Quantum free energy of a crystal with the L1₀ structure at T = 1/4

An infinite crystal has lattice vectors (1, 1, 0), (1, −1, 0) and (0, 0, 2), with A of mass 2 at (0, 0, 0) and B of mass 1 at (1, 0, 1). Each pair along a unit vector n has energy ½κ(n·(u − u′))² in its displacements, with κ = 1 at distance √2. With ħ and Boltzmann's constant 1, bound W, the excess of the quantum over the classical free energy per mode.

Bounds are rounded outwards (lower ones down, upper ones up), and the gaps between them come from the printed numbers.

W is the mean of g = T ln(sinh y/y), y = 2√x, over the eigenvalues x = ω² of D, the matrix of force constants with each row divided by the mass of its site. As a sum of T ln(1 + x/ν²) over Matsubara frequencies ν, g(x) has derivatives of alternating sign. Since (a − b)² ≤ 2a² + 2b² for each spring, x is at most twice the highest ω² of one atom with the rest clamped, so x ≤ 8.

Site A has four springs to mass 2 and eight springs to mass 1, so its own block of D has eigenvalues 2, 2, 2 and it adds to tr D² 3×2² + 4×1/4 + 8×1/2 = 17.
Site B has eight springs to mass 2 and four springs to mass 1, so its own block of D has eigenvalues 4, 4, 4 and it adds to tr D² 3×4² + 8×1/2 + 4×1 = 56.

For k = 0, 1, …, the moments mₖ = ⟨xᵏ⟩ begin 1, 3, 73/6, 231/4, 7141/24, 12849/8, 1715237/192, 6498561/128. The means of (8 − x)xᵏ begin 5, 71/6, 475/12, 3947/24, 18581/24, 751771/192.

A Gauss, Radau or Lobatto rule replaces the spectrum by a few weighted nodes with the same moments up to order K, fixing none, one or both ends of x's range as nodes. The others are the roots of a polynomial that is orthogonal under the weight which vanishes at those ends. The rule integrates a Hermite interpolant of g, whose remainder has one sign, so rules with a node at 0 give lower bounds and the others upper bounds.
K = 1: Lobatto gives (5/8) g(0) + (3/8) g(8), so W ≥ 0.302.
   Gauss gives g(3), so W ≤ 0.382.
K = 2: Radau gives (19/73) g(0) + (54/73) g(73/18), so W ≥ 0.358.
   Radau gives (150/169) g(71/30) + (19/169) g(8) ≈ 0.279 + 0.091, so W ≤ 0.370.
K = 3: Lobatto gives (521/2850) g(0) + 0.75996 g(475/142) + (227/3966) g(8) ≈ 0 + 0.31675 + 0.04623, so W ≥ 0.3629.
   Gauss, from the roots of 114x² − 765x + 908, gives 0.59789 g(1.5406) + 0.40211 g(5.1699) ≈ 0.1305 + 0.2352, so W ≤ 0.3657.
K = 4: Radau, from the roots of 908x² − 6840x + 10261, gives 0.0768281 g(0) + 0.602020 g(2.06769) + 0.321152 g(5.46535) ≈ 0 + 0.16905 + 0.19590, so W ≥ 0.36495.
   Radau, from the roots of 2084x² − 12740x + 13653, gives 0.534060 g(1.38582) + 0.448464 g(4.72743) + 0.0174762 g(8) ≈ 0.106267 + 0.245016 + 0.014116, so W ≤ 0.36540.
K = 5: Lobatto, from the roots of 24272x² − 169706x + 230349, gives 0.0566119 g(0) + 0.568943 g(1.8433) + 0.366232 g(5.14854) + 0.00821347 g(8) ≈ 0 + 0.144924 + 0.213542 + 0.006634, so W ≥ 0.36510.
   Gauss, from the roots of 3440x³ − 34542x² + 96775x − 68724, gives 0.37597 g(1.0848) + 0.3911 g(3.198) + 0.23295 g(5.7582) ≈ 0.06020 + 0.15725 + 0.14778, so W ≤ 0.36523.
K = 6: Radau, from the roots of 2015904x³ − 22889176x² + 76651314x − 70185503, gives 0.03274294 g(0) + 0.4741568 g(1.495635) + 0.3157722 g(3.919391) + 0.1773281 g(5.939272) ≈ 0 + 0.100855 + 0.149192 + 0.115129, so W ≥ 0.365176.
   Radau, from the roots of 7511328x³ − 69348248x² + 174172166x − 110260593, gives 0.309992 g(0.965218) + 0.403281 g(2.76297) + 0.28339986 g(5.5043011) + 0.0033275 g(8) ≈ 0.044676 + 0.144041 + 0.173802 + 0.002688, so W ≤ 0.365207.

Gaps are relative to the last row's midpoint, W ≈ 0.365, and K = 9 is skipped.
K | W ≥ | W ≤ | gap/W
6 | 0.365176 | 0.365207 | 0.0085%
7 | 0.3651846 | 0.3651937 | 0.0025%
8 | 0.3651902 | 0.3651924 | 0.00060%
10 | 0.36519116 | 0.36519135 | 5.2×10⁻⁵%
These rules and 12 exact moments took 0.5 s. The Wigner–Kirkwood series begins 1/2 − 73/270 + 44/135 − 7141/14175 ≈ 0.05178, with growing terms from the second on. At K = 8, knowing only x ≤ 16 gives W ≤ 0.3651930, and having no ceiling W ≤ 0.3651937, which multiply the gap by 1.3 and 1.6.

The derivatives of √x alternate too, so the K = 10 rules put the zero-point energy per mode at 0.8226 ≤ ⟨ω⟩/2 ≤ 0.8239.